A Delsarte–Yudin test of the axes through an extended cyclic code of length 52 and dimension 9 over GF(2) as a ground state of 1/r⁴ on ℝP⁵¹

N = 256 undirected axes in ℝ⁵² act as classical particles. Two at an angle θ have the distance r = sin θ. The energy E sums 1/r⁴ over all 32640 pairs, and E₀ is its minimum. The candidate is the axes through the sequences of length 51 over GF(2) that obey the linear recurrence with characteristic polynomial z⁹ + z⁷ + z⁵ + 1, each followed by its sum, with each symbol replaced by ±1 and the whole vector normalized.

Bounds are rounded outwards (lower ones down, upper ones up). Unlike other decimals, differences from a bound (also as percentages) use its printed value.

Words that differ in w places have the inner product 1 − (1/26)w. The code is linear, and listing it gives each word's partners as 51 at w = 20, 204 at w = 24, 204 at w = 28, 51 at w = 32, 1 at w = 52. Opposite points share an axis, so the counts at ± each inner product are added and halved.

With t = cos²θ, a pair has f(t) = 1/(1 − t)². The zonal polynomials of ℝP⁵¹ are P₁ = (52t − 1)/51, P₂ = (1008t² − 108t + 1)/901, P₃ = (12992t³ − 3248t² + 168t − 1)/9911, … Decimals are calculated from unrounded values, and then rounded.
t | partners n | f | P₁ | P₂ | P₃
1/169 | 204 | 28561/28224 | −3/221 | 0.00043978 | −1.1800×10⁻⁵
9/169 | 51 | 28561/25600 | 23/663 | −0.0021007 | 7.0377×10⁻⁵
So E/N = ½ Σ n f = 131.6673. The candidate's structure factors S_k = 1 + Σ n P_k are S₁ = 0, S₂ = 0.98258, S₃ = 1.0012, so it's a 1-design. Any configuration's S_k are sums of squares, and for h = Σ c_k P_k,
2E/N = 256c₀ − h(1) + Σ n (f − h) + Σ_(k≥1) c_k S_k.
A bound needs h ≤ f and c₁, c₂, … ≥ 0.

Interpolating f at its own 1/169, 1/169, 9/169, 9/169 gives Newton coefficients 28561/28224, 2.035927, 3.279434, 4.656392, and h = 1.042089 + 2.337784 P₁ + 3.70094 P₂ + 3.552148 P₃. It proves E₀/N ≥ 128.070, and misses the candidate by (c₂S₂ + c₃S₃)/2 ≈ 3.60.

With S₁ = 0 the 255 partners have the mean t = 1/65, so Jensen's inequality suggests a tangent there. At t = 1/65, f = 4225/4096 and f′ = 274625/131072, so the tangent is h = 545025/524288 + 2.05493 P₁. The slack f − h = (4225/131072)(t − 1/65)²(97 − 65t)/(1 − t)² is nonnegative on [0, 1). Hence E₀/N ≥ (256c₀ − h(1))/2 = (256 × 545025/524288 − 12675/4096)/2, and
131.515 ≤ E₀/N ≤ 131.668.

These bounds differ by 0.153, which is 13% of the 1.20 saved over random positions. Of the slack, 19.0% comes from t = 1/169 and 81.0% from t = 9/169.